Order of two Bloch levels at X in a tetragonal lattice with space group P4/mcc

A particle in the infinite continuum has H = −∇² + V, with

V = −C₁ − 1.5 C₂ + C₃
C₁ = cos x + cos y
C₂ = cos x cos y
C₃ = sin 2x sin y cos z − sin x sin 2y cos z

The coordinates are the phases bᵢ·r of the cell's reciprocal basis, so ∇² = ∂x² + ∂y² + 1.5∂z², with energies in units of ħ²b₁²/2m. Reciprocal vectors G = (h, j, l) have integer entries, and |G|² = h² + j² + 1.5l².

At Bloch vector k = (1/2, 0, 0), sector A is even under (x, y, z) → (x, −y, z + π) and (x, y, −z), and odd under (−x, y, z + π). Sector B is even under (−x, y, z + π), (x, −y, z + π) and (−x, y, −z + π). Bound their lowest levels, E_A and E_B, and Δ = E_B − E_A.

Bounds are rounded outwards (lower ones down, upper ones up). Percentages and bounds on Δ come from the printed numbers.

Term by term V ≥ −(1×2 + 1.5×1 + 1×2) = −5.5, and subdividing the cell proves V ≥ v = −3.51.

Sector A has symmetrized waves of kinetic energy 0.25, 1.25, 2.25, …, of which 13 are needed.

function | kinetic energy t | mean square
f₁ = sin(x/2) | 0.25 | 1/2
f₂ = sin(x/2) cos y | 1.25 | 1/4
f₃ = sin(3x/2) | 2.25 | 1/2
f₄ = cos(x/2) sin y cos z | 2.75 | 1/8
f₅ = sin(3x/2) cos y | 3.25 | 1/4
f₆ = cos(3x/2) sin y cos z | 4.75 | 1/8
f₇ = cos(x/2) sin 2y cos z | 5.75 | 1/8
f₈ = sin(5x/2) | 6.25 | 1/2
f₉ = sin(5x/2) cos y | 7.25 | 1/4
f₁₀ = cos(3x/2) sin 2y cos z | 7.75 | 1/8
f₁₁ = cos(5x/2) sin y cos z | 8.75 | 1/8
f₁₂ = cos(5x/2) sin 2y cos z | 11.75 | 1/8
f₁₃ = cos(7x/2) sin y cos z | 14.75 | 1/8

C₁f₁ = −(1/2) f₁ + f₂ + (1/2) f₃
C₂f₁ = −(1/2) f₂ + (1/2) f₅
C₃f₁ = (1/2) f₆ − (1/2) f₇ + (1/2) f₁₀ − (1/2) f₁₁
Vf₁ = 0.5 f₁ − 0.25 f₂ − 0.5 f₃ − 0.75 f₅ + 0.5 f₆ − 0.5 f₇ + 0.5 f₁₀ − 0.5 f₁₁
C₁f₃ = (1/2) f₁ + f₅ + (1/2) f₈
C₂f₃ = (1/2) f₂ + (1/2) f₉
C₃f₃ = (1/2) f₄ − (1/2) f₇ + (1/2) f₁₂ − (1/2) f₁₃
Vf₃ = −0.5 f₁ − 0.75 f₂ + 0.5 f₄ − f₅ − 0.5 f₇ − 0.5 f₈ − 0.75 f₉ + 0.5 f₁₂ − 0.5 f₁₃

So f₁ has energy θ = 0.25 + 0.5 = 0.75, and squared couplings (after normalization) w₂ = 0.25²/2 = 0.03125, w₃ = 0.5² = 0.25, w₅ = 0.75²/2 = 0.28125, w₆ = 0.5²/4 = 0.0625, w₇ = 0.5²/4 = 0.0625, w₁₀ = 0.5²/4 = 0.0625 and w₁₁ = 0.5²/4 = 0.0625. Orthogonal to f₁ and f₃, H ≥ t + v ≥ 1.25 − 3.51 = −2.26. So E = −2.36 is a lower bound if the Schur complement of H − E on f₁ and f₃ is nonnegative. Each other function lowers that by at most the product of its couplings over t + v − E, which leaves 1/2 × [[a, b], [b, c]], with
a = 3.11 − 0.03125/0.1 − 0.28125/2.1 − 0.0625/3.6 − 0.0625/4.6 − 0.0625/6.6 − 0.0625/7.6 ≥ 2.614
c = 4.61 − 0.28125/0.1 − 0.0625/1.6 − 0.5/2.1 − 0.0625/4.6 − 0.25/5.1 − 0.28125/6.1 − 0.0625/10.6 − 0.0625/13.6 ≥ 1.401
|b| = |−0.5 − 0.09375/0.1 − 0.375/2.1 − 0.0625/4.6| ≤ 1.63
As a > 0 and ac ≥ b², E_A ≥ −2.36. From above, f₁ + u f₃ has energy (0.75 − u + 2.25 u²)/(1 + u²), and u = 0.3 gives E_A ≤ 0.60.

Sector B starts at t = 0.25, 1.25, 2.25, …, of which 14 are needed.

function | t | mean square
g₁ = cos(x/2) | 0.25 | 1/2
g₂ = cos(x/2) cos y | 1.25 | 1/4
g₃ = cos(3x/2) | 2.25 | 1/2
g₄ = sin(x/2) sin y cos z | 2.75 | 1/8
g₅ = cos(3x/2) cos y | 3.25 | 1/4
g₆ = cos(x/2) cos 2y | 4.25 | 1/4
g₇ = sin(3x/2) sin y cos z | 4.75 | 1/8
g₈ = sin(x/2) sin 2y cos z | 5.75 | 1/8
g₉ = cos(3x/2) cos 2y | 6.25 | 1/4
g₁₀ = sin(3x/2) sin 2y cos z | 7.75 | 1/8
g₁₁ = sin(5x/2) sin y cos z | 8.75 | 1/8
g₁₂ = sin(x/2) sin 3y cos z | 10.75 | 1/8
g₁₃ = sin(5x/2) sin 2y cos z | 11.75 | 1/8
g₁₄ = sin(3x/2) sin 3y cos z | 12.75 | 1/8

C₁g₁ = (1/2) g₁ + g₂ + (1/2) g₃
C₂g₁ = (1/2) g₂ + (1/2) g₅
C₃g₁ = (1/2) g₇ − (1/2) g₈ − (1/2) g₁₀ + (1/2) g₁₁
Vg₁ = −0.5 g₁ − 1.75 g₂ − 0.5 g₃ − 0.75 g₅ + 0.5 g₇ − 0.5 g₈ − 0.5 g₁₀ + 0.5 g₁₁
C₁g₂ = (1/2) g₁ + (1/2) g₂ + (1/2) g₅ + (1/2) g₆
C₂g₂ = (1/4) g₁ + (1/4) g₃ + (1/4) g₆ + (1/4) g₉
C₃g₂ = −(1/4) g₄ − (1/4) g₇ + (1/4) g₁₀ − (1/4) g₁₂ + (1/4) g₁₃ − (1/4) g₁₄
Vg₂ = −0.875 g₁ − 0.5 g₂ − 0.375 g₃ − 0.25 g₄ − 0.5 g₅ − 0.875 g₆ − 0.25 g₇ − 0.375 g₉ + 0.25 g₁₀ − 0.25 g₁₂ + 0.25 g₁₃ − 0.25 g₁₄

Here θ = 0.25 − 0.5 = −0.25, and w₂ = 1.75²/2 = 1.53125, w₃ = 0.5² = 0.25, w₅ = 0.75²/2 = 0.28125, w₇ = 0.5²/4 = 0.0625, w₈ = 0.5²/4 = 0.0625, w₁₀ = 0.5²/4 = 0.0625 and w₁₁ = 0.5²/4 = 0.0625. Keeping g₁ and g₂, with E = −2.12 below 2.25 − 3.51:
a = 1.87 − 0.25/0.86 − 0.28125/1.86 − 0.0625/3.36 − 0.0625/4.36 − 0.0625/6.36 − 0.0625/7.36 ≥ 1.376
c = 1.435 − 0.140625/0.86 − 0.015625/1.36 − 0.125/1.86 − 0.3828125/2.86 − 0.015625/3.36 − 0.0703125/4.86 − 0.015625/6.36 − 0.015625/9.36 − 0.015625/10.36 − 0.015625/11.36 ≥ 1.032
|b| = |−0.875 − 0.1875/0.86 − 0.1875/1.86 + 0.03125/3.36 + 0.03125/6.36| ≤ 1.18
As a > 0 and ac ≥ b², E_B ≥ −2.12. From above, g₁ + u g₂ has energy (−0.25 − 1.75 u + 0.375 u²)/(1 + 0.5 u²), and u = 0.95 gives E_B ≤ −1.08.

So far −2.72 ≤ Δ ≤ 1.28, which leaves the order open. Now let P project on a sector's n functions of least kinetic energy, listed above or not. Ritz's upper bound ignores the rest. Schur's lower bound keeps the couplings to them, but lowers V to −3.51 among them. Aronszajn's lowers W = V + 3.51 ≥ 0 to WP(PWP)⁻¹PW, and also bounds the second level, which Temple's inequality needs.

sector | n | Ritz (upper) | Schur | Aronszajn | Temple | (upper − best lower)/splitting | time
A | 1 | 0.75 | −2.28 | −2.27 | no bound | 185% | 5 ms
A | 3 | 0.51 | −0.94 | −0.77 | no bound | 79% | 5 ms
A | 7 | 0.23 | 0.05 | 0.07 | −0.25 | 9.8% | 5 ms
A | 16 | 0.149 | 0.136 | 0.137 | 0.078 | 0.74% | 7 ms
A | 36 | 0.14060 | 0.14004 | 0.14004 | 0.13436 | 0.034% | 10 ms
A | 80 | 0.1401550 | 0.1401527 | 0.1401527 | 0.1401062 | 0.00014% | 21 ms
B | 1 | −0.25 | −2.91 | −2.46 | no bound | 136% | 4 ms
B | 3 | −1.23 | −1.85 | −1.67 | −3.67 | 27% | 4 ms
B | 7 | −1.449 | −1.513 | −1.504 | −1.564 | 3.4% | 5 ms
B | 16 | −1.4843 | −1.4905 | −1.4900 | −1.5041 | 0.35% | 6 ms
B | 36 | −1.48882 | −1.48899 | −1.48899 | −1.48982 | 0.010% | 9 ms
B | 80 | −1.48895628 | −1.48895704 | −1.48895703 | −1.48896464 | 4.6×10⁻⁵% | 19 ms

Hence −1.62911203 ≤ Δ ≤ −1.62910898, and B is lower. Among all the levels at this k (uncertified), E_A is band 4 and E_B is band 1.

First-order perturbation theory gives Δ = −1. Second order gives 0.75 − 0.03125/1 − 0.25/2 − 0.28125/3 − 0.0625/4.5 − 0.0625/5.5 − 0.0625/7.5 − 0.0625/8.5 ≈ 0.459 for A, which is provably too high, by about 20% of |Δ|. For B it gives −0.25 − 1.53125/1 − 0.25/2 − 0.28125/3 − 0.0625/4.5 − 0.0625/5.5 − 0.0625/7.5 − 0.0625/8.5 ≈ −2.041, which is provably too low, by about 34% of |Δ|.

Against E_B ≈ −1.4890, at n = 7 the Ritz value, −1.4495, is 0.0395 too high and the Schur bound, −1.5127, is 0.0237 too low. The omitted part of the state has mean kinetic energy 6.9 and mean potential −0.9 (uncertified), where the bound assumes −3.51. Giving every omitted function the least of their kinetic energies, 5.75, makes the Schur bound −1.5311, which multiplies its error by 1.8. Using the floor −5.5 instead makes the Schur bound −1.5637, which multiplies its error by 3.2.